Raising a lower bound with T1 and T2 operators, a few at a time: 7 electrons in 6 orbitals of the radical C=[SH]

The radical CH₃S (SMILES C=[SH]). Bond lengths in Å: C–H3 1.07; S–H5 1.33. We keep 7 electrons in 6 localized ROHF/def2-SVP orbitals of the doublet, and freeze the other 18. Filled in the mean field: 1 = σ(C–H3), 2 = σ(S–H5), 3 = p(S). Half filled: 4 = p(C). Empty: 5 = σ*(S–H5), 6 = σ*(C–H3).

Let a_p and b_p remove an up and a down electron from orbital p, and E_pq = a_p†a_q + b_p†b_q. Then H = Σ h_pq E_pq + ½ Σ (pq|rs) (E_pq E_rs − δ_qr E_ps) is defined by these rounded integrals, with h_pq = h_qp and (pq|rs) = (qp|rs) = (rs|pq). Any others are set to zero. That can drop small repulsion integrals, apart from their mean field, which we add to h. With that and the rounding, this H is only a model of the active space. Energies are in millihartree.
h11 = −2821, h22 = −2817, h33 = −2391, h44 = −2290, h55 = −2010, h66 = −1882, h12 = −21, h13 = −17, h14 = 8, h15 = 17, h16 = −197, h23 = 2, h24 = 6, h25 = −118, h26 = −2, h34 = −80, h35 = 2, h36 = −4, h45 = −6, h46 = −3, h56 = −27
(11|11) = 706, (11|22) = 233, (11|33) = 255, (11|44) = 450, (11|55) = 225, (11|66) = 642, (22|22) = 641, (22|33) = 383, (22|44) = 259, (22|55) = 548, (22|66) = 227, (33|33) = 442, (33|44) = 311, (33|55) = 372, (33|66) = 254, (44|44) = 497, (44|55) = 255, (44|66) = 441, (55|55) = 526, (55|66) = 222, (66|66) = 639
(13|13) = 4, (14|14) = 40, (16|16) = 150, (23|23) = 24, (24|24) = 5, (25|25) = 129, (34|34) = 51, (35|35) = 18, (36|36) = 3, (45|45) = 4, (46|46) = 25
(11|12) = −3, (11|14) = 10, (11|15) = −17, (11|16) = 9, (11|24) = −6, (11|25) = 9, (11|26) = 8, (11|34) = 75, (11|35) = 4, (11|36) = 9, (11|45) = 8, (11|46) = −15, (11|56) = −8, (22|12) = −6, (22|15) = 5, (22|16) = 18, (22|23) = 3, (22|24) = 12, (22|25) = −42, (22|26) = −10, (22|34) = −49, (22|35) = −4, (22|36) = −7, (22|45) = −7, (22|46) = 4, (22|56) = −3, (33|13) = 3, (33|16) = 36, (33|25) = 66, (33|26) = −3, (33|34) = −45, (33|36) = −5, (33|46) = 10, (33|56) = −3, (44|13) = −3, (44|14) = −18, (44|15) = −8, (44|16) = 94, (44|23) = −3, (44|24) = −5, (44|25) = 28, (44|26) = 5, (44|34) = 73, (44|36) = 5, (44|45) = 9, (44|56) = −6, (55|12) = −4, (55|15) = 7, (55|16) = 20, (55|24) = 9, (55|25) = −50, (55|26) = −7, (55|34) = −45, (55|35) = −3, (55|36) = −6, (55|45) = −7, (55|46) = 5, (66|12) = −3, (66|14) = 12, (66|15) = −14, (66|16) = −5, (66|24) = −6, (66|25) = 12, (66|26) = 8, (66|34) = 73, (66|35) = 3, (66|36) = 10, (66|45) = 8, (66|46) = −11, (66|56) = −7
(12|16) = 3, (12|25) = 3, (13|14) = 11, (13|46) = 7, (14|16) = −11, (14|34) = −4, (14|36) = 7, (14|46) = 23, (15|16) = −3, (15|34) = −4, (16|25) = 9, (16|34) = 23, (16|45) = 3, (16|46) = 12, (16|56) = −4, (23|24) = −9, (23|35) = 18, (23|45) = −7, (24|25) = −4, (24|34) = −3, (24|35) = −7, (24|45) = 3, (25|34) = −14, (25|45) = 5, (25|46) = 3, (26|34) = 3, (34|36) = 6, (34|45) = 3, (35|45) = −7, (36|46) = 7

E₀ is the lowest energy of this finite-basis H for 7 electrons with total spin 1/2. ⟨H⟩ is linear in the moments γ_pq = ⟨E_pq⟩ and Γ(pq|rs) = ⟨E_pq E_rs⟩ − δ_qr γ_ps, the spin-free one- and two-electron reduced density matrices (RDMs). As H is real, we can take the state to be real, with γ_pq = γ_qp and Γ(pq|rs) = Γ(rs|pq) = Γ(qp|sr). Minimizing ⟨H⟩ over all values of the moments that meet a chosen set of necessary conditions is a semidefinite program, and gives a lower bound (the variational 2-RDM method, or bootstrap).

Our operators are the excitations E_pq, the triplet excitations M_pq = √6 b_p†a_q, the singlet pairs S_pq = b_q a_p + b_p a_q, the triplet pairs T_pq = √6 a_q a_p, the hole pairs S† and T†, and c_p = √2 a_p and c†. The square roots only clear fractions. Averaging a state over all directions of its spin leaves γ and Γ unchanged, so we always do so, for trial states too. Then γ and Γ determine the averages of our operators' products, through ⟨a_p†a_q⟩ = γ_pq/2, ⟨a_p†b_r†b_s a_q⟩ = [2Γ(pq|rs) + Γ(ps|rq)]/6 and ⟨a_p†a_r†a_s a_q⟩ = [Γ(pq|rs) − Γ(ps|rq)]/6, and the same with a and b exchanged.

The N-representability conditions that we impose are:
- Sum rules, two for the number of electrons and one for the total spin: Σ γ_pp = 7, Σ_r Γ(pq|rr) = 6γ_pq and Σ Γ(pq|qp) = −12.
- The square O†O has ⟨O†O⟩ ≥ 0 for every real combination O of the operators in a chosen basis, so that their moment matrix ⟨A†B⟩ is positive semidefinite. It has a block for each type of operator, and the constant 1 counts as type E. Complete blocks give the P (S, T), Q (S†, T†) and G (E, M) conditions.

For a cubic operator O, the three-body terms cancel in the anticommutator {O†, O} = O†O + OO†, which we take as its square. So ⟨{O†, O}⟩ ≥ 0 is one more condition on the same moments (Erdahl). Cubic operators in the basis get blocks of their own, with entries ⟨{A†, B}⟩. The blocks Ec and Ma hold the products E_pq c_r (spin 1/2) and M_pq a_r (spin 3/2), and if complete they give the T2 condition. Sc and Ta hold S_pq c_r (spin 1/2) and T_pq a_r (spin 3/2), and give T1. Not all are independent, as S_pq c_r + S_qr c_p + S_rp c_q = 0.

This H is small enough to diagonalize, so we do that first. To make a trial state, we take the main kets of the exact lowest state, and optimize and round their amplitudes. This trial state, which we don't normalize, gives an upper bound. In its kets, pq creates the singlet pair a_p†b_q† + a_q†b_p†, pp creates a_p†b_p†, and a lone p creates a_p†.
ψ = 1000|11 22 33 4⟩ − 89|11 33 55 4⟩ − 84|22 33 66 4⟩ + 31|22 33 46 1⟩ − 15|11 22 55 4⟩ − 14|11 22 44 3⟩ + 12|16 22 33 4⟩ + 11|16 22 44 3⟩ + 9|11 23 44 5⟩ − 9|22 33 44 6⟩ + 9|22 33 66 1⟩ + 8|33 55 66 4⟩ − 7|11 22 55 3⟩ − 7|13 22 44 6⟩ − 6|11 24 33 5⟩ + 5|11 22 45 3⟩ − 5|11 25 44 3⟩ + 5|11 33 55 2⟩ + 4|11 22 44 6⟩ + 4|11 22 66 3⟩ − 4|11 33 44 5⟩ − 4|16 25 33 4⟩ − 3|15 22 44 3⟩ − 2|11 22 66 4⟩ − 2|11 25 33 4⟩ − 2|11 25 33 6⟩ − 2|11 33 56 4⟩ − 2|12 33 55 4⟩ − 2|16 22 33 5⟩ − 2|33 46 55 1⟩ + |11 26 44 3⟩ − |12 33 66 4⟩ − |16 44 55 3⟩ + |22 55 66 4⟩
Its energy is U ≈ −11214.033, and its correlation energy, counted from its first ket, is 27. The orbitals hold 1.98, 1.98, 2.00, 1.00, 0.02 and 0.02 electrons. By the gap we mean U minus the lower bound, and by a gain or loss a rise or fall of the lower bound. We also use E₀ to judge our progress and decide when to stop.

We start with every linear and quadratic operator in the basis. The bound is then −11216.655.

At each step we look for single operators or small groups that would rule out the current minimizer, and shortlist them, mainly by cheap estimates that use ψ. We try each candidate by solving again, and keep the one that raises the bound most per operator. Those that we show or work through are picked afterwards: the winner, and a sample that favours large gains and violations. Choices are made before rounding, and ties or very near ties are broken arbitrarily. Gains, losses and computed bounds follow from the rounded gaps, so a very small gain or loss shows as zero. Moments, matrix entries, weights and other diagnostics are each rounded from unrounded values, so they can disagree in the last digits, or show as zero when small. Numbers are computed in floating point unless they are called proved. Proved bounds are rounded outwards, and the windows between them come from the printed numbers, as do percentages. By the minimizer we mean the optimal moments, taken near their analytic centre if they aren't unique.

The dual solution is a certificate: it writes ⟨H⟩ as the bound plus nonnegative terms, such as weighted squares. A term's slack is its value in ψ, so the slacks add up to the gap and show where the bound, or ψ, falls short. In a tight certificate, an operator's square can therefore have a large weight only if the operator nearly annihilates ψ. A certificate's split into squares isn't unique, so squares that we quote in different places can come from different splits.

Step 1. The gap is 2.622. We try 43 candidates, and show 7.
Terms with most slack, taking at most one from each block: the square of M66 + 0.44 M11 − 0.42 M16 + 0.26 M31 + … with weight 49 has 0.43; the square of E16 + 0.66 E36 − 0.56 E31 + 2 + … with weight 60 has 0.30; the square of S16† − 0.69 S14† − 0.6 S13† − 0.31 S33† + … with weight 43 has 0.17.
The off-diagonal moments that lower the minimizer's energy most, relative to ψ, are Γ(22|34) = 0.042 (0.027 in ψ; coefficient −98 in ⟨H⟩, counting every term with this moment), γ34 = 0.021 (0.014 in ψ; coefficient −160 in ⟨H⟩), Γ(14|46) = −0.072 (−0.046 in ψ; coefficient 46 in ⟨H⟩) and Γ(16|16) = −0.172 (−0.166 in ψ; coefficient 150 in ⟨H⟩).
Gains from some candidates: M11a5, M11a6 and M65a6 → 0.028; S14c6 → 0.003; S14c6, S16c3 and S66c4 → 0.180; S14c6, S46c1 and S66c4 → 0.107; S46c1 and S66c4 → 0.020; T12a5 and T12a6 → 0.070; T23a5 → 0.032.
A larger group can help where its members can't. So when progress is slow, we may also add many of a block's operators at once, and repeatedly drop those that the certificate needs least. Of the groups along the way that are small enough for one step (never over 14) and keep over 15% of the gain that the pruning starts with, we take the one that gains most per operator. Blocks that are hardly violated or lack fewer than four operators are left out. A dash means that the operators added gain too little to be worth pruning, or that pruning left no such group. In blocks Ec, Ma and Sc the pruning starts from only 64 of the missing operators.
block | lowest eigenvalue if complete | missing operators | gain from all | group left by pruning | its gain | per operator
Ec | −0.023 | 216 | 2.427 | E11c4, E14c1, E14c6, E22c4, E24c2, E45c2, E64c1, E64c6, E66c4 | 0.569 | 0.063
Ma | −0.011 | 90 | 1.671 | M44a6, M61a6 | 0.276 | 0.138
Sc | −0.024 | 90 | 1.859 | – | – | –
Ta | −0.0066 | 20 | 0.263 | T12a5, T12a6, T23a5 | 0.122 | 0.041
We keep M44a6 and M61a6.

If a square averages to −v at the minimizer, forcing it up to zero should raise the bound by about kv²/2, where k is its stiffness. A new operator often gains more than that, since it allows other squares too. One extra solve gives the stiffness of every square: 1/k = gᵀ(∇²Φ)⁻¹g, where g is the gradient of that average with respect to the independent moments, and Φ = −μ Σ log det is the interior-point solver's barrier, summed over the blocks and scalar inequalities, at the central path's point with μ = gap/200.

Step 2. The gap is 2.346. We try 30 candidates, and show 8.
The minimizer has γ66 = 0.0183 (0.0163 in ψ). For A = S14c6,
⟨{A†, A}⟩ = 4 − 2γ11 − 2γ44 − 2γ66 + 2Γ(11|44) + Γ(11|66) + 2Γ(14|41) + Γ(44|66) = −0.0032
So O = A has ⟨{O†, O}⟩ = −0.0032, against 0.0043 in ψ.
Adding S14c6 would give the enlarged matrix the lowest eigenvalue −0.0032, whose eigenvector's square has stiffness 3200, which suggests a gain of 0.016. It gains 0.016.
Other candidates:
add | lowest eigenvector of the enlarged matrix | eigenvalue −v | eigenvector's square in ψ | k | kv²/2 | gain
E21c6 | E21c6 | −0.00033 | 0.0023 | 5700 | <0.001 | 0.000
E41c1, E41c6 | E41c6 − 0.06 E41c1 | −0.0070 | 0.0029 | 4000 | 0.10 | 0.074
E41c6, E46c6 | E41c6 + 0.06 E46c6 | −0.0069 | 0.0029 | 3900 | 0.093 | 0.072
M61a5 | M61a6 − 0.1 M61a5 − 0.05 M44a6 | −0.0015 | 0.0049 | 23000 | 0.026 | 0.047
S44c1, S66c1 | 0.9 S66c1 + 0.4 S44c1 | −0.0057 | 0.0012 | 3900 | 0.063 | 0.119
S66c1 | S66c1 | −0.0027 | 0.00059 | 19000 | 0.069 | 0.079
T23a5, T45a6 | T23a5 + 0.03 T45a6 | −0.0035 | 0.0022 | 10000 | 0.061 | 0.076
We keep S66c1, which takes three electrons from σ(C–H3) and σ*(C–H3).

Step 3. The gap is 2.267. We try 30 candidates, and show 10.
The minimizer has γ66 = 0.0184 (0.0163 in ψ) and γ56 = 0.0020 (0.0002 in ψ; coefficient −54 in ⟨H⟩). For A = S66c1 and B = S56c1,
⟨{A†, A}⟩ = 8 − 4γ11 − 8γ66 + 4Γ(11|66) + 4Γ(66|66) = 0
⟨{A†, B}⟩ = −4γ56 + 2Γ(11|56) + 4Γ(56|66) = −0.0022, ⟨{B†, B}⟩ = 4 − 2γ11 − 2γ55 − 2γ66 + Γ(11|55) + Γ(11|66) + 2Γ(55|66) + 2Γ(56|65) = 0.0006
So O = A + 0.9B has ⟨{O†, O}⟩ = −0.0035, against 0.0028 in ψ.
Adding S56c1 would give eigenvalue −0.0019 and stiffness 2600, so we expect 0.005. It gains 0.006.
Other candidates:
add | eigenvector | −v | in ψ | k | kv²/2 | gain
E41c1, E41c6 | E41c6 − 0.06 E41c1 | −0.0066 | 0.0028 | 3600 | 0.078 | 0.059
M61a5 | M61a6 − 0.2 M61a5 − 0.04 M44a6 | −0.0020 | 0.0053 | 16000 | 0.032 | 0.057
M62a5, M62a6 | 0.8 M62a5 − 0.6 M62a6 − 0.2 M61a6 + … | −0.0075 | 0.0041 | 2200 | 0.062 | 0.072
M62a6 | 0.9 M61a6 + 0.4 M62a6 − 0.04 M44a6 | −0.0012 | 0.0039 | 21000 | 0.015 | 0.041
S14c6 | S14c6 + 0.06 S66c1 | −0.0033 | 0.0041 | 3100 | 0.017 | 0.017
S34c1 | S66c1 + 0.04 S34c1 | −0.0036 | 0.0028 | 9600 | 0.062 | 0.100
S44c1 | 0.9 S66c1 + 0.4 S44c1 | −0.0041 | 0.0014 | 3000 | 0.025 | 0.040
T12a5, T12a6 | 0.8 T12a5 − 0.6 T12a6 | −0.0065 | 0.0026 | 3200 | 0.068 | 0.061
T23a5 | T23a5 | −0.0012 | 0.00047 | 18000 | 0.013 | 0.015
We keep S34c1, which takes three electrons from σ(C–H3), p(S) and p(C).

Step 4. The gap is 2.167. We try 49 candidates, and show 12.
Slack in each block or other part of the certificate, leaving out any that rounds to zero: E 0.80, M 0.47, S 0.06, S† 0.37, T† 0.10, Ma 0.33, Sc 0.04.
(a) The minimizer has Γ(55|66) = 0.009 (0.000 in ψ) and Γ(56|66) = −0.0013 (0.0000 in ψ; coefficient −14 in ⟨H⟩). For A = M62a5 and B = M62a6,
⟨{A†, A}⟩ = 3γ66 + Γ(22|55) − 2Γ(22|66) − Γ(25|52) − Γ(26|62) − 2Γ(55|66) − Γ(56|65) = 0.000
⟨{A†, B}⟩ = Γ(22|56) − Γ(25|62) − 3Γ(56|66) = 0.010, ⟨{B†, B}⟩ = 3γ66 − Γ(22|66) − 2Γ(26|62) − 3Γ(66|66) = 0.005
So O = A − 0.8B has ⟨{O†, O}⟩ = −0.013, against 0.0067 in ψ.
Adding M62a5 and M62a6 would give eigenvalue −0.0080 and stiffness 2100, so we expect 0.067. They gain 0.080, and separately they gain 0.001 and 0.044.
(b) The minimizer has Γ(14|41) = −0.996 (−0.991 in ψ; coefficient 40 in ⟨H⟩) and Γ(46|64) = −0.010 (−0.007 in ψ; coefficient 25 in ⟨H⟩). For A = S14c6, B = S46c1 and C = S66c4,
⟨{A†, A}⟩ = 4 − 2γ11 − 2γ44 − 2γ66 + 2Γ(11|44) + Γ(11|66) + 2Γ(14|41) + Γ(44|66) = −0.005
⟨{A†, B}⟩ = −2 + γ11 + γ44 + γ66 − Γ(11|44) − Γ(14|41) + Γ(16|61) − Γ(44|66) − Γ(46|64) = 0.003, ⟨{B†, B}⟩ = 4 − 2γ11 − 2γ44 − 2γ66 + Γ(11|44) + Γ(11|66) + 2Γ(44|66) + 2Γ(46|64) = −0.001
⟨{A†, C}⟩ = 2γ16 − 2Γ(14|46) − 2Γ(16|44) − 2Γ(16|66) = 0.12, ⟨{B†, C}⟩ = 2γ16 + 2Γ(14|46) − 2Γ(16|66) = −0.14, ⟨{C†, C}⟩ = 8 − 4γ44 − 8γ66 + 4Γ(44|66) + 4Γ(66|66) = 3.99
So O = A − 0.8B − 0.06C has ⟨{O†, O}⟩ = −0.024, against 0.0070 in ψ.
Adding S14c6, S46c1 and S66c4 would give eigenvalue −0.015 and stiffness 1500, so we expect 0.17. They gain 0.138, and separately they gain 0.034, 0.003 and 0.002.
(c) The minimizer has Γ(11|56) = 0.005 (0.001 in ψ; coefficient −16 in ⟨H⟩) and Γ(11|55) = 0.027 (0.033 in ψ). For A = T12a5 and B = T12a6,
⟨{A†, A}⟩ = 6 − 3γ11 − 3γ22 − 3γ55 + Γ(11|22) + Γ(11|55) − Γ(12|21) − Γ(15|51) + Γ(22|55) − Γ(25|52) = 0.001
⟨{A†, B}⟩ = −3γ56 + Γ(11|56) − Γ(15|61) + Γ(22|56) − Γ(25|62) = 0.0088, ⟨{B†, B}⟩ = 6 − 3γ11 − 3γ22 − 3γ66 + Γ(11|22) + Γ(11|66) − Γ(12|21) − Γ(16|61) + Γ(22|66) − Γ(26|62) = 0.005
So O = A − 0.8B has ⟨{O†, O}⟩ = −0.010, against 0.0042 in ψ.
Adding T12a5 and T12a6 would give eigenvalue −0.0063 and stiffness 3200, so we expect 0.064. They gain 0.059, though neither helps alone.
Gains from other candidates: E41c1 and E41c6 → 0.079; E41c1, E41c6 and E46c1 → 0.113; E41c6 and E46c6 → 0.077; M34a6 → 0.043; M61a5 → 0.056; S14c6 → 0.034; S15c6 → 0.060; S16c5 → 0.005; T23a5 and T45a6 → 0.054.
We keep S15c6, which takes three electrons from σ(C–H3), σ*(S–H5) and σ*(C–H3). Since S15c6 takes an electron from the nearly empty σ*(C–H3), and its adjoint puts an electron into the nearly full σ(C–H3), both nearly annihilate ψ, and its square averages to only 0.0023 there. The new certificate has S15c6 in the square of S66c1 − 0.23 S15c6 + …, with weight 56, and its cross terms with S15c6 supply −51 of the coefficient −54 of γ56 in ⟨H⟩.

Step 5. The gap is 2.107. We try 31 candidates, and show 9.
(a) The minimizer has Γ(66|66) = 0.0165 (0.0142 in ψ) and Γ(14|46) = −0.062 (−0.046 in ψ; coefficient 46 in ⟨H⟩). For A = M61a6, B = M44a6 and C = M34a6,
⟨{A†, A}⟩ = 3γ66 − Γ(11|66) − 2Γ(16|61) − 3Γ(66|66) = 0.00591
⟨{A†, B}⟩ = −2Γ(14|46) − Γ(16|44) = 0.1330, ⟨{B†, B}⟩ = 3γ44 − 3Γ(44|44) − Γ(44|66) − 2Γ(46|64) = 3.00
⟨{A†, C}⟩ = −2Γ(14|36) − Γ(16|34) = 0.040, ⟨{B†, C}⟩ = 3γ34 − 3Γ(34|44) − 2Γ(34|66) − Γ(36|64) = 0.00, ⟨{C†, C}⟩ = 3γ33 − 2Γ(33|44) − 2Γ(33|66) − Γ(34|43) − Γ(36|63) + Γ(44|66) − Γ(46|64) = 2.97
So O = A − 0.04B − 0.01C has ⟨{O†, O}⟩ = −0.00043, against 0.0030 in ψ.
Adding M34a6 would give eigenvalue −0.00054 and stiffness 170000, so we expect 0.025. It gains 0.039.
(b) The minimizer has Γ(14|41) = −0.996 (−0.991 in ψ; coefficient 40 in ⟨H⟩) and Γ(46|64) = −0.010 (−0.007 in ψ; coefficient 25 in ⟨H⟩). For A = S14c6, B = S46c1, C = S11c4 and D = S66c4,
⟨{A†, A}⟩ = 4 − 2γ11 − 2γ44 − 2γ66 + 2Γ(11|44) + Γ(11|66) + 2Γ(14|41) + Γ(44|66) = −0.005
⟨{A†, B}⟩ = −2 + γ11 + γ44 + γ66 − Γ(11|44) − Γ(14|41) + Γ(16|61) − Γ(44|66) − Γ(46|64) = 0.003, ⟨{B†, B}⟩ = 4 − 2γ11 − 2γ44 − 2γ66 + Γ(11|44) + Γ(11|66) + 2Γ(44|66) + 2Γ(46|64) = −0.001
⟨{A†, C}⟩ = 2γ16 − 2Γ(11|16) + 2Γ(14|46) = −0.12, ⟨{B†, C}⟩ = 2γ16 − 2Γ(11|16) − 2Γ(14|46) − 2Γ(16|44) = 0.14, ⟨{C†, C}⟩ = 8 − 8γ11 − 4γ44 + 4Γ(11|11) + 4Γ(11|44) = 4.00
⟨{A†, D}⟩ = 2γ16 − 2Γ(14|46) − 2Γ(16|44) − 2Γ(16|66) = 0.12, ⟨{B†, D}⟩ = 2γ16 + 2Γ(14|46) − 2Γ(16|66) = −0.14, ⟨{C†, D}⟩ = 4Γ(16|16) = −0.69, ⟨{D†, D}⟩ = 8 − 4γ44 − 8γ66 + 4Γ(44|66) + 4Γ(66|66) = 3.99
So O = A − 0.9B + 0.05C − 0.05D has ⟨{O†, O}⟩ = −0.037, against 0.0013 in ψ.
Adding S11c4, S14c6, S46c1 and S66c4 would give eigenvalue −0.022 and stiffness 1600, so we expect 0.39. They gain 0.254.
Gains from other candidates: E41c1 and E41c6 → 0.075; E41c1, E41c6, E46c1 and E46c6 → 0.186; M11a2 → 0.031; S11c4 and S14c6 → 0.123; S14c6 → 0.038; S33c1 → 0.014; T23a5 → 0.022.
We keep S11c4, S14c6, S46c1 and S66c4. To see why S14c6 and S11c4 go together, note that S14c6|22 33 46 1⟩ = −0.5 S11c4|11 22 33 4⟩ and S14c6|16 22 33 4⟩ = −0.5 S11c4|11 22 33 4⟩. In ψ, |22 33 46 1⟩, |16 22 33 4⟩ and |11 22 33 4⟩ have amplitudes 31, 12 and 1000, so they cancel in S14c6 + 0.021 S11c4. Its square averages to 0.0022 in ψ, against 0.0043 for S14c6 alone. The new certificate has S11c4 in the square of S66c1 − 0.97 S14c6 + 0.67 S46c1 − 0.05 S11c4 + …, with weight 10, and its cross terms with S11c4 supply 4.5 of the coefficient 24 of Γ(16|46) in ⟨H⟩.

Step 6. The gap is 1.853. We try 29 candidates, and show 7.
Terms with most slack: the square of M61a6 − 0.04 M44a6 with weight 95 has 0.32; the square of E55 + 0.97 E22 + 0.54 E33 − 2.72 + … with weight 204 has 0.19; the square of M16 + 0.52 M25 + 0.33 M55 + 0.32 M35 + … with weight 65 has 0.14.
Off the diagonal, the energy is lowered most by Γ(22|34) = 0.040 (0.027 in ψ; coefficient −98 in ⟨H⟩), γ34 = 0.020 (0.014 in ψ; coefficient −160 in ⟨H⟩), Γ(14|46) = −0.061 (−0.046 in ψ; coefficient 46 in ⟨H⟩) and Γ(33|34) = 0.020 (0.014 in ψ; coefficient −90 in ⟨H⟩).
The minimizer has Γ(24|56) = 0.0017 (0.0000 in ψ; coefficient 0 in ⟨H⟩) and Γ(11|55) = 0.029 (0.033 in ψ). For A = S25c1, B = S46c1 and C = S11c4,
⟨{A†, A}⟩ = 4 − 2γ11 − 2γ22 − 2γ55 + Γ(11|22) + Γ(11|55) + 2Γ(22|55) + 2Γ(25|52) = 0.0010
⟨{A†, B}⟩ = 2Γ(24|56) + 2Γ(26|54) = 0.0051, ⟨{B†, B}⟩ = 4 − 2γ11 − 2γ44 − 2γ66 + Γ(11|44) + Γ(11|66) + 2Γ(44|66) + 2Γ(46|64) = 0.0086
⟨{A†, C}⟩ = −2Γ(12|45) − 2Γ(15|42) = 0.00, ⟨{B†, C}⟩ = 2γ16 − 2Γ(11|16) − 2Γ(14|46) − 2Γ(16|44) = 0.14, ⟨{C†, C}⟩ = 8 − 8γ11 − 4γ44 + 4Γ(11|11) + 4Γ(11|44) = 3.99
So O = A − 0.8B + 0.03C has ⟨{O†, O}⟩ = −0.0048, against 0.0042 in ψ.
Adding S25c1 would give eigenvalue −0.0052 and stiffness 790, so we expect 0.011. It gains 0.004.
Other candidates:
add | eigenvector | −v | in ψ | k | kv²/2 | gain
E42c5 | E42c5 | −0.0072 | 0.0014 | 1600 | 0.041 | 0.039
E42c5, E45c2 | 0.8 E42c5 − 0.6 E45c2 | −0.012 | 0.0019 | 1400 | 0.10 | 0.099
M41a6 | 0.9 M41a6 + 0.4 M61a6 + … | −0.0021 | 0.00065 | 30000 | 0.066 | 0.088
S13c6 | 0.6 S13c6 + 0.6 S14c6 − 0.6 S46c1 − 0.06 S66c1 + … | −0.0049 | 0.0022 | 3300 | 0.040 | 0.036
S15c2 | 0.7 S46c1 + 0.6 S15c2 − 0.3 S14c6 − 0.06 S15c6 + … | −0.0022 | 0.0013 | 3300 | 0.008 | 0.005
T14a6 | T14a6 | −0.0037 | 0.00024 | 16000 | 0.11 | 0.171
We keep T14a6, which takes three electrons from σ(C–H3), p(C) and σ*(C–H3).

Step 7. The gap is 1.682. We try 30 candidates, and show 4.
Gains from some candidates: E42c5 and E45c2 → 0.036; M41a6 → 0.047; S13c6 → 0.046; S33c1 → 0.058.
We again add many operators at once and prune them. In blocks Ec, Ma and Sc the pruning starts from only 64 of the missing operators.
block | lowest eigenvalue if complete | missing operators | gain from all | group left by pruning | its gain | per operator
Ec | −0.018 | 216 | 1.487 | E11c2, E21c2, E22c1, E22c2, E25c5, E33c2, E34c6, E42c5, E44c2, E45c2, E55c2, E62c6, E65c2 | 0.189 | 0.015
Ma | −0.010 | 88 | 0.960 | M11a4, M14a6, M61a4, M64a6 | 0.162 | 0.041
Sc | −0.015 | 83 | 1.040 | S11c3, S33c1, S44c3 | 0.151 | 0.050
Ta | −0.0048 | 19 | 0.179 | T12a3, T12a5, T12a6 | 0.084 | 0.028
We keep S33c1, which takes three electrons from σ(C–H3) and p(S).

Step 8. The gap is 1.624. We try 29 candidates, and show 11.
Slack by part: E 0.56, M 0.38, S 0.06, S† 0.28, T† 0.14, Ma 0.09, Sc 0.09, Ta 0.02.
(a) The minimizer has Γ(66|66) = 0.0164 (0.0142 in ψ). For A = M64a6,
⟨{A†, A}⟩ = 3γ66 − Γ(44|66) − 2Γ(46|64) − 3Γ(66|66) = −0.0009
So O = A has ⟨{O†, O}⟩ = −0.00090, against 0.0029 in ψ.
Adding M64a6 would give eigenvalue −0.0012 and stiffness 18000, so we expect 0.013. It gains 0.019.
(b) The minimizer has γ66 = 0.0177 (0.0163 in ψ). For A = T14a6 and B = T12a3,
⟨{A†, A}⟩ = 6 − 3γ11 − 3γ44 − 3γ66 + Γ(11|44) + Γ(11|66) − Γ(14|41) − Γ(16|61) + Γ(44|66) − Γ(46|64) = 0
⟨{A†, B}⟩ = Γ(24|36) − Γ(26|34) = 0.083, ⟨{B†, B}⟩ = 6 − 3γ11 − 3γ22 − 3γ33 + Γ(11|22) + Γ(11|33) − Γ(12|21) − Γ(13|31) + Γ(22|33) − Γ(23|32) = 5.91
So O = A − 0.01B has ⟨{O†, O}⟩ = −0.0011, against 0.00077 in ψ.
Adding T12a3 would give eigenvalue −0.0012 and stiffness 66000, so we expect 0.048. It gains 0.067.
(c) The minimizer has Γ(11|46) = 0.005 (0.000 in ψ; coefficient −30 in ⟨H⟩) and Γ(44|66) = 0.0184 (0.0167 in ψ). For A = M41a6 and B = M61a6,
⟨{A†, A}⟩ = 3γ44 − 2Γ(11|44) + Γ(11|66) − Γ(14|41) − Γ(16|61) − 2Γ(44|66) − Γ(46|64) = −0.0005
⟨{A†, B}⟩ = 3γ46 − 2Γ(11|46) − Γ(14|61) − 3Γ(46|66) = −0.0014, ⟨{B†, B}⟩ = 3γ66 − Γ(11|66) − 2Γ(16|61) − 3Γ(66|66) = 0.004
So O = A + 0.3B has ⟨{O†, O}⟩ = −0.0010, against 0.00089 in ψ.
Adding M41a6 would give eigenvalue −0.0015 and stiffness 37000, so we expect 0.042. It gains 0.054.
Gains from other candidates: E42c5 and E45c2 → 0.037; M51a5 and M51a6 → 0.037; M61a5 → 0.012; S11c3 → 0.051; S12c5 → 0.012; S13c6 → 0.048; S25c1 → 0.005; S66c3 → 0.050.
We keep T12a3, which takes three electrons from σ(C–H3), σ(S–H5) and p(S). The new certificate has T12a3 in the square of T14a6 − 0.007 T12a3, with weight 114, and its cross terms with T12a3 supply 1.5 of the coefficient 6 of Γ(26|34) in ⟨H⟩.

Step 9. The gap is 1.557. We try 30 candidates, and show 7.
add | eigenvector | −v | in ψ | k | kv²/2 | gain
E42c5, E45c2 | 0.8 E42c5 − 0.6 E45c2 | −0.0059 | 0.0019 | 1600 | 0.028 | 0.028
S11c3 | 0.9 S46c1 − 0.5 S14c6 − 0.2 S66c1 − 0.012 S11c3 + … | −0.0011 | 0.00082 | 80000 | 0.048 | 0.055
S13c6 | 0.6 S13c6 − 0.6 S46c1 + 0.5 S14c6 − 0.08 S66c1 + … | −0.0050 | 0.0017 | 4200 | 0.053 | 0.053
S15c2 | 0.7 S46c1 + 0.6 S15c2 − 0.3 S14c6 + 0.06 S66c1 + … | −0.0021 | 0.0011 | 2800 | 0.006 | 0.005
S25c1 | 0.7 S25c1 − 0.6 S46c1 + 0.4 S14c6 − 0.04 S66c1 + … | −0.0057 | 0.0014 | 680 | 0.011 | 0.005
S44c1 | 0.7 S66c1 + 0.5 S44c1 − 0.4 S46c1 + 0.2 S14c6 + … | −0.0047 | 0.0018 | 2200 | 0.024 | 0.034
S66c3 | 0.8 S46c1 − 0.5 S14c6 + 0.1 S66c3 − 0.09 S15c6 + … | −0.0010 | 0.00092 | 75000 | 0.038 | 0.051
We keep S11c3, which takes three electrons from σ(C–H3) and p(S).

Step 10. The gap is 1.502. We try 31 candidates, and show 7.
add | eigenvector | −v | in ψ | k | kv²/2 | gain
E42c5, E45c2 | 0.8 E42c5 − 0.6 E45c2 | −0.0062 | 0.0019 | 1600 | 0.031 | 0.028
M31a6, M41a6 | 0.8 M41a6 − 0.6 M31a6 + 0.3 M61a6 + … | −0.0045 | 0.0019 | 6100 | 0.062 | 0.088
M41a6 | 0.8 M41a6 + 0.6 M61a6 + … | −0.0017 | 0.00088 | 35000 | 0.051 | 0.054
M64a6 | 0.9 M64a6 − 0.3 M61a6 + … | −0.0015 | 0.0026 | 17000 | 0.019 | 0.027
S13c6 | 0.6 S13c6 − 0.6 S46c1 + 0.5 S14c6 − 0.08 S66c1 + … | −0.0057 | 0.0017 | 4500 | 0.073 | 0.059
S24c5 | S24c5 − 0.03 S15c6 + … | −0.0027 | 0.0011 | 1300 | 0.005 | 0.006
S25c1 | 0.7 S25c1 − 0.6 S46c1 + 0.4 S14c6 − 0.04 S66c1 + … | −0.0057 | 0.0014 | 630 | 0.010 | 0.004
We keep S13c6, which takes three electrons from σ(C–H3), p(S) and σ*(C–H3). Since S13c6 takes an electron from the nearly empty σ*(C–H3), and its adjoint puts an electron into the nearly full p(S), both nearly annihilate ψ, and its square averages to only 0.0030 there. The new certificate has S13c6 in the square of S46c1 − 0.68 S14c6 − 0.34 S13c6 + 0.14 S66c1 + …, with weight 20, and its cross terms with S13c6 supply 33 of the coefficient 150 of Γ(11|34) in ⟨H⟩.

Step 11. The gap is 1.443. We try 29 candidates, and show 6.
add | eigenvector | −v | in ψ | k | kv²/2 | gain
M34a6 | M61a6 − 0.04 M44a6 − 0.018 M34a6 | −0.0010 | 0.0032 | 36000 | 0.018 | 0.022
M41a6 | 0.8 M41a6 + 0.6 M61a6 + … | −0.0016 | 0.00092 | 32000 | 0.041 | 0.047
M64a6 | 0.9 M64a6 − 0.3 M61a6 + … | −0.0018 | 0.0026 | 16000 | 0.026 | 0.034
S25c1 | 0.7 S25c1 − 0.6 S46c1 + 0.4 S14c6 − 0.03 S66c1 + … | −0.0057 | 0.0015 | 640 | 0.010 | 0.005
S44c3, S66c3 | 0.7 S44c3 + 0.6 S66c3 − 0.2 S46c1 − 0.2 S15c6 + … | −0.0069 | 0.0039 | 2400 | 0.057 | 0.081
T13a6 | 0.8 T14a6 + 0.6 T13a6 + … | −0.0025 | 0.00069 | 21000 | 0.066 | 0.127
We keep T13a6, which takes three electrons from σ(C–H3), p(S) and σ*(C–H3).

Step 12. The gap is 1.316. We try 31 candidates, and show 13.
Terms with most slack: the square of E11 + 0.99 E66 + 0.39 E22 − 3.4 + … with weight 191 has 0.13; the square of M25 + 0.74 M55 + 0.33 M35 + 0.22 M22 + … with weight 39 has 0.11.
(a) The minimizer has Γ(11|55) = 0.0300 (0.0333 in ψ) and Γ(24|56) = 0.0027 (0.0000 in ψ; coefficient 0 in ⟨H⟩). For A = S15c2, B = S14c6 and C = S46c1,
⟨{A†, A}⟩ = 4 − 2γ11 − 2γ22 − 2γ55 + Γ(11|22) + 2Γ(11|55) + 2Γ(15|51) + Γ(22|55) = 0.0013
⟨{A†, B}⟩ = Γ(26|54) = 0.00003, ⟨{B†, B}⟩ = 4 − 2γ11 − 2γ44 − 2γ66 + 2Γ(11|44) + Γ(11|66) + 2Γ(14|41) + Γ(44|66) = 0.0041
⟨{A†, C}⟩ = −Γ(24|56) − Γ(26|54) = −0.00270, ⟨{B†, C}⟩ = −2 + γ11 + γ44 + γ66 − Γ(11|44) − Γ(14|41) + Γ(16|61) − Γ(44|66) − Γ(46|64) = −0.0047, ⟨{C†, C}⟩ = 4 − 2γ11 − 2γ44 − 2γ66 + Γ(11|44) + Γ(11|66) + 2Γ(44|66) + 2Γ(46|64) = 0.0083
So O = A + 0.7B + 0.7C has ⟨{O†, O}⟩ = −0.0010, against 0.0028 in ψ.
Adding S15c2 would give eigenvalue −0.0018 and stiffness 3800, so we expect 0.006. It gains 0.007.
(b) The minimizer has γ34 = 0.022 (0.014 in ψ; coefficient −160 in ⟨H⟩). For A = S16c3, B = S46c1, C = S13c6 and D = S11c4,
⟨{A†, A}⟩ = 4 − 2γ11 − 2γ33 − 2γ66 + Γ(11|33) + 2Γ(11|66) + 2Γ(16|61) + Γ(33|66) = 0.00243
⟨{A†, B}⟩ = γ34 + Γ(13|41) − Γ(34|66) − Γ(36|64) = 0.00314, ⟨{B†, B}⟩ = 4 − 2γ11 − 2γ44 − 2γ66 + Γ(11|44) + Γ(11|66) + 2Γ(44|66) + 2Γ(46|64) = 0.0083
⟨{A†, C}⟩ = −2 + γ11 + γ33 + γ66 − Γ(11|33) − Γ(11|66) − Γ(13|31) − Γ(16|61) + Γ(36|63) = −0.00274, ⟨{B†, C}⟩ = γ34 − Γ(11|34) − Γ(13|41) − Γ(34|66) − Γ(36|64) = 0.0005, ⟨{C†, C}⟩ = 4 − 2γ11 − 2γ33 − 2γ66 + 2Γ(11|33) + Γ(11|66) + 2Γ(13|31) + Γ(33|66) = 0.0051
⟨{A†, D}⟩ = 2Γ(16|43) = 0.005, ⟨{B†, D}⟩ = 2γ16 − 2Γ(11|16) − 2Γ(14|46) − 2Γ(16|44) = 0.115, ⟨{C†, D}⟩ = 2Γ(13|46) = −0.004, ⟨{D†, D}⟩ = 8 − 8γ11 − 4γ44 + 4Γ(11|11) + 4Γ(11|44) = 3.99
So O = A − 0.6B + 0.5C + 0.02D has ⟨{O†, O}⟩ = −0.0012, against 0.0013 in ψ.
Adding S16c3 would give eigenvalue −0.0019 and stiffness 23000, so we expect 0.042. It gains 0.057.
Gains from other candidates: E42c5 → 0.005; M51a5 and M51a6 → 0.044; M63a6 and M64a6 → 0.028; S12c5 → 0.013; S24c5 → 0.005; S25c1 → 0.007; S36c1 → 0.057; S44c1 → 0.040; S56c1 → 0.006; S66c3 → 0.018; T12a5 and T12a6 → 0.025.
We keep S16c3, which takes three electrons from σ(C–H3), p(S) and σ*(C–H3).

Step 13. The gap is 1.259. We try 44 candidates, and show 9.
add | eigenvector | −v | in ψ | k | kv²/2 | gain
E42c5, E45c2, E56c5 | 0.9 E42c5 − 0.4 E45c2 − 0.2 E56c5 | −0.0050 | 0.0027 | 860 | 0.011 | 0.014
M41a6 | 0.9 M41a6 + 0.5 M61a6 + … | −0.0011 | 0.00075 | 19000 | 0.011 | 0.012
M51a5, M51a6 | 0.7 M51a5 − 0.7 M51a6 + 0.1 M61a6 + … | −0.0063 | 0.0024 | 2800 | 0.056 | 0.045
S25c1 | 0.7 S25c1 − 0.6 S46c1 + 0.4 S14c6 + 0.06 S13c6 + … | −0.0049 | 0.0014 | 790 | 0.009 | 0.007
S36c4 | 0.7 S66c1 + 0.5 S46c1 − 0.3 S13c6 + 0.2 S36c4 + … | −0.00042 | 0.0014 | 63000 | 0.006 | 0.008
S44c1 | 0.6 S44c1 − 0.5 S46c1 + 0.5 S66c1 + 0.3 S14c6 + … | −0.0057 | 0.0020 | 1200 | 0.019 | 0.033
S46c3 | 0.8 S66c1 − 0.3 S15c6 + 0.3 S14c6 − 0.1 S46c3 + … | −0.00032 | 0.0013 | 71000 | 0.004 | 0.007
T12a5 | 0.8 T14a6 − 0.6 T12a5 + 0.08 T13a6 + … | −0.0020 | 0.0010 | 1400 | 0.003 | 0.005
T12a5, T12a6 | 0.8 T12a5 − 0.6 T12a6 − 0.1 T14a6 + … | −0.0046 | 0.0026 | 2300 | 0.024 | 0.030
We keep S44c1, which takes three electrons from σ(C–H3) and p(C).

Step 14. The gap is 1.226. We try 48 candidates, and show 11.
(a) The minimizer has Γ(11|55) = 0.0301 (0.0333 in ψ) and Γ(24|56) = 0.0025 (0.0000 in ψ; coefficient 0 in ⟨H⟩). For A = S15c2, B = S14c6 and C = S46c1,
⟨{A†, A}⟩ = 4 − 2γ11 − 2γ22 − 2γ55 + Γ(11|22) + 2Γ(11|55) + 2Γ(15|51) + Γ(22|55) = 0.00155
⟨{A†, B}⟩ = Γ(26|54) = −0.00003, ⟨{B†, B}⟩ = 4 − 2γ11 − 2γ44 − 2γ66 + 2Γ(11|44) + Γ(11|66) + 2Γ(14|41) + Γ(44|66) = 0.0042
⟨{A†, C}⟩ = −Γ(24|56) − Γ(26|54) = −0.00247, ⟨{B†, C}⟩ = −2 + γ11 + γ44 + γ66 − Γ(11|44) − Γ(14|41) + Γ(16|61) − Γ(44|66) − Γ(46|64) = −0.00466, ⟨{C†, C}⟩ = 4 − 2γ11 − 2γ44 − 2γ66 + Γ(11|44) + Γ(11|66) + 2Γ(44|66) + 2Γ(46|64) = 0.0080
So O = A + 0.8B + 0.7C has ⟨{O†, O}⟩ = −0.00057, against 0.0029 in ψ.
Adding S15c2 would give eigenvalue −0.0015 and stiffness 4100, so we expect 0.005. It gains 0.005.
(b) The minimizer has Γ(55|66) = 0.007 (0.000 in ψ) and Γ(11|56) = 0.005 (0.001 in ψ; coefficient −16 in ⟨H⟩). For A = M51a5 and B = M51a6,
⟨{A†, A}⟩ = 3γ55 − Γ(11|55) − 2Γ(15|51) − 3Γ(55|55) = 0.001
⟨{A†, B}⟩ = Γ(11|56) − Γ(15|61) − 3Γ(55|56) = 0.0079, ⟨{B†, B}⟩ = 3γ55 − 2Γ(11|55) + Γ(11|66) − Γ(15|51) − Γ(16|61) − 2Γ(55|66) − Γ(56|65) = 0.002
So O = A − B has ⟨{O†, O}⟩ = −0.013, against 0.0049 in ψ.
Adding M51a5 and M51a6 would give eigenvalue −0.0067 and stiffness 2800, so we expect 0.063. They gain 0.051, though neither helps alone.
(c) The minimizer has Γ(24|56) = 0.0025 (0.0000 in ψ; coefficient 0 in ⟨H⟩) and Γ(11|55) = 0.0301 (0.0333 in ψ). For A = S25c1, B = S46c1 and C = S11c4,
⟨{A†, A}⟩ = 4 − 2γ11 − 2γ22 − 2γ55 + Γ(11|22) + Γ(11|55) + 2Γ(22|55) + 2Γ(25|52) = 0.0011
⟨{A†, B}⟩ = 2Γ(24|56) + 2Γ(26|54) = 0.0049, ⟨{B†, B}⟩ = 4 − 2γ11 − 2γ44 − 2γ66 + Γ(11|44) + Γ(11|66) + 2Γ(44|66) + 2Γ(46|64) = 0.0080
⟨{A†, C}⟩ = −2Γ(12|45) − 2Γ(15|42) = 0.00, ⟨{B†, C}⟩ = 2γ16 − 2Γ(11|16) − 2Γ(14|46) − 2Γ(16|44) = 0.12, ⟨{C†, C}⟩ = 8 − 8γ11 − 4γ44 + 4Γ(11|11) + 4Γ(11|44) = 3.99
So O = A − 0.7B + 0.02C has ⟨{O†, O}⟩ = −0.0036, against 0.0036 in ψ.
Adding S25c1 would give eigenvalue −0.0048 and stiffness 850, so we expect 0.010. It gains 0.007.
Gains from other candidates: E42c5 → 0.005; E42c5, E45c2 and E56c5 → 0.012; E42c5, E56c5 and E62c5 → 0.009; S12c5 → 0.014; S12c5, S12c6 and S25c1 → 0.036; S44c5 → 0.020; T12a5 → 0.004; T12a5 and T12a6 → 0.032.
We keep M51a5 and M51a6. The new certificate has M51a6 in the square of M51a5 − 0.82 M51a6 − 0.12 M61a6 + …, with weight 8.3, and its cross terms with M51a6 supply −5.0 of the coefficient −14 of Γ(56|66) in ⟨H⟩.

Step 15. The gap is 1.175. We try 42 candidates, and show 4.
Gains from some candidates: S16c5 → 0.018; S25c1 → 0.006; S44c6 → 0.011; T23a5 → 0.004.
We again add many operators at once and prune them. In blocks Ec, Ma and Sc the pruning starts from only 64 of the missing operators.
block | lowest eigenvalue if complete | missing operators | gain from all | group left by pruning | its gain | per operator
Ec | −0.016 | 216 | 0.984 | E11c2, E15c2, E21c2, E22c1, E22c4, E24c2, E25c5, E33c2, E44c2, E45c2, E55c2, E62c5, E65c2, E66c2 | 0.099 | 0.0071
Ma | −0.0074 | 86 | 0.569 | M32a5, M33a4, M42a4, M52a3 | 0.070 | 0.018
Sc | −0.015 | 78 | 0.593 | S24c5, S33c2, S34c2, S44c5, S44c6, S55c2, S66c3 | 0.139 | 0.020
Ta | −0.0030 | 17 | 0.054 | T12a5, T12a6, T23a5, T45a6 | 0.028 | 0.0070
We keep S24c5, S33c2, S34c2, S44c5, S44c6, S55c2 and S66c3.

At steps 2 and 13 we also tried adding many operators at once and pruning them, but got no better small group. With 26 operators added, the bound is −11215.069 and the gap is 1.036. We stop here to keep the program small.

To judge what completing one block would gain, we can add up kv²/2 over the negative eigenvectors that it would have at the last minimizer:
block | lowest eigenvalue | Σ kv²/2 | gain
Ec | −0.012 | 1.3 | 0.845
Ma | −0.0063 | 0.45 | 0.486
Sc | −0.0093 | 0.22 | 0.454
Ta | −0.0032 | 0.014 | 0.045
Completing every cubic block would leave a gap of 0.181.

To see which of the first 14 choices still matter, we take each out of the final basis in turn:
operators | gain when added | loss if removed now
M44a6, M61a6 | 0.276 | 0.001
S66c1 | 0.079 | 0.243
S34c1 | 0.100 | 0.088
S15c6 | 0.060 | 0.097
S11c4, S14c6, S46c1, S66c4 | 0.254 | 0.844
T14a6 | 0.171 | 0.465
S33c1 | 0.058 | 0.080
T12a3 | 0.067 | 0.079
S11c3 | 0.055 | 0.023
S13c6 | 0.059 | 0.218
T13a6 | 0.127 | 0.162
S16c3 | 0.057 | 0.043
S44c1 | 0.033 | 0.047
M51a5, M51a6 | 0.051 | 0.051

Call an orbital full if it holds over 1.5 electrons in ψ, empty if under 0.5, and otherwise half-full. This is what the bound loses when a whole class of operators is taken out of the basis, leaving aside the constant and any linear operators:
block | takes electrons from | puts them into | operators | loss
Ma | empty, half-full | half-full | 1 | 0.000
Ma | empty, full | empty | 3 | 0.051
Sc | full, full, full | – | 3 | 0.190
Sc | full, full, half-full | – | 3 | 0.661
Sc | empty, full, full | – | 2 | 0.225
Sc | empty, full, half-full | – | 3 | 0.812
Sc | empty, empty, full | – | 4 | 0.368
Sc | full, half-full, half-full | – | 1 | 0.047
Sc | empty, half-full, half-full | – | 2 | 0.053
Sc | empty, empty, half-full | – | 1 | 0.541
Ta | full, full, full | – | 1 | 0.079
Ta | empty, full, full | – | 1 | 0.162
Ta | empty, full, half-full | – | 1 | 0.465

The sum-of-squares certificate for the conditions that we chose, rounded to rational numbers and verified in exact arithmetic, proves E₀ ≥ −11215.070. These are some of its main squares:
weight | operator | slack
484 | E16 − 0.18 E66 − 0.17 E11 + 0.8 + … | 0.06
326 | E25 − 0.1 E35 + 0.09 E52 + 0.05 E33 + … | 0.04
200 | E11 + 0.99 E66 + 0.37 E33 − 3.45 + … | 0.09
55 | S14c6 − 0.94 S46c1 + 0.47 S13c6 + 0.22 S16c3 + … | 0.09
45 | S66c1 − 0.47 S55c2 − 0.33 S15c6 − 0.21 S44c5 + … | 0.05
4.4 | S15c6 − 0.79 S66c3 − 0.53 S24c5 − 0.39 S16c3 + … | 0.02
The sum E11 + E66 counts the electrons in σ(C–H3) and σ*(C–H3) together, and that number fluctuates much less than its parts: its variance is 0.00030 in ψ, against 0.030 for E11 alone.

With the trial state, we have proved −11215.070 ≤ E₀ ≤ −11214.033, a window of 1.037, or 3.8% of ψ's correlation energy. Our earlier diagonalization gave E₀ ≈ −11214.092, so the lower bound is off by 0.978 and the upper by 0.059.